Quantum free energy of an ion in a soft cubic cage at T = 1/2

With ħ and Boltzmann's constant 1, H = (p_x² + p_y² + p_z²)/2 + V on the whole of space, and V = (1/2)x² + (1/2)y² + (1/2)z² + (x² + y² + z²)² + (1/2)x⁴ + (1/2)y⁴ + (1/2)z⁴. Bound F = −T ln Z, where Z = tr e^(−H/T).

Bounds are rounded outwards (lower ones down, upper ones up), and the gaps between them come from the printed numbers, unless stated otherwise.

Expanded, V = (3/2)x⁴ + 2x²y² + 2x²z² + (3/2)y⁴ + 2y²z² + (3/2)z⁴ + (1/2)x² + (1/2)y² + (1/2)z².

Take a Gaussian state centred at 0 with covariances [1/5, 0, 0; 0, 1/5, 0; 0, 0, 1/5] in position and [9/7, 0, 0; 0, 9/7, 0; 0, 0, 9/7] in momentum. By Wick, ⟨x⁴⟩ = 3/25, ⟨x²y²⟩ = 1/25, ⟨x²z²⟩ = 1/25, ⟨y⁴⟩ = 3/25, ⟨y²z²⟩ = 1/25, ⟨z⁴⟩ = 3/25, ⟨x²⟩ = 1/5, ⟨y²⟩ = 1/5 and ⟨z²⟩ = 1/5, so ⟨H⟩ = 27/14 + 9/50 + 2/25 + 2/25 + 9/50 + 2/25 + 9/50 + 1/10 + 1/10 + 1/10 = 1053/350. The covariances' product has eigenvalues (n + ½)² = 9/35, 9/35, 9/35, and those Bose occupations give the entropy S = Σ[(n + 1)ln(n + 1) − n ln n] ≈ 0.1266. Any state has ⟨H⟩ − TS ≥ F (Gibbs–Bogoliubov), so F ≤ 2.9453.

Oscillator states |n,m,l⟩ of frequencies 5/2, 5/2 and 5/2 have ⟨H⟩ = (9/25)n² + (8/25)nm + (8/25)nl + (9/25)m² + (8/25)ml + (9/25)l² + (213/100)n + (213/100)m + (213/100)l + 591/200, whose lowest values are 2.955, 5.445, 5.445, 5.445, 8.255, 8.255, 8.255. By Peierls's inequality their Boltzmann factors sum to at most Z, so all those with n, m, l ≤ 9 together give F ≤ 2.9448.

From below, V = (9/4)x² + (9/4)y² + (9/4)z² − 21/32 + P with P = (x² + y² + z² − 3/4)² + (1/2)(x² − 1/4)² + (1/2)(y² − 1/4)² + (1/2)(z² − 1/4)² ≥ 0. Dropping P lowers every level, and leaves a harmonic well with floor −21/32 and ω² = 9/2, 9/2, 9/2. The floor plus Σ T ln(2 sinh(ω/2T)), about −0.65625 + 1.05342 + 1.05342 + 1.05342, gives F ≥ 2.5040.

Another split, picked for its gap in a larger basis, is V = (13/2)x² + (13/2)y² + (13/2)z² − 31/4 + P with P = (x² + y² + z² − 5/2)² + (1/2)(x² − 1)² + (1/2)(y² − 1)² + (1/2)(z² − 1)². Now keep P, and let Π project on the harmonic well's states of few quanta. The levels of ΠHΠ bound F from above. Replacing P by the smaller PΠ(ΠPΠ)⁻¹ΠP (Bazley–Fox) bounds it from below, and changes only finitely many harmonic levels, so the rest sum exactly. Gaps are relative to the estimated mean energy above V's minimum, Δ ≈ 2.99.
quanta | states | F ≥ | F ≤ | gap/Δ | time
1 | 4 | 2.497 | 3.276 | 26% | <0.01 s
2 | 10 | 2.909 | 2.928 | 0.64% | <0.01 s
3 | 20 | 2.9162 | 2.9214 | 0.17% | 0.01 s
4 | 35 | 2.9169 | 2.9188 | 0.064% | 0.02 s
6 | 84 | 2.917279 | 2.917372 | 0.0031% | 0.07 s
8 | 165 | 2.917292 | 2.917305 | 0.00043% | 0.2 s
11 | 364 | 2.9172942 | 2.9172945 | 1.0×10⁻⁵% | 0.8 s
With 20 states the first levels lie in [2.927, 2.933], [5.356, 5.362], [5.356, 5.362], [5.356, 5.362], [7.85, 8.33], [7.85, 8.33], [7.85, 8.33]. With the first split, 84 states would leave an unrounded gap of 0.045% of Δ. That split's harmonic bound beats the first row's lower bound.

These are the bounds on F over a range of temperatures, with each simple method's parameters chosen anew.
T | harmonic: F ≥ | 364 states | Gaussian: F ≤ | Peierls: F ≤
1 | 2.153 | [2.665, 2.666] | 2.712 | 2.712
1/2 | 2.504 | [2.917, 2.918] | 2.946 | 2.945
1/4 | 2.525 | [2.928, 2.929] | 2.956 | 2.955
1/8 | 2.526 | [2.928, 2.929] | 2.956 | 2.955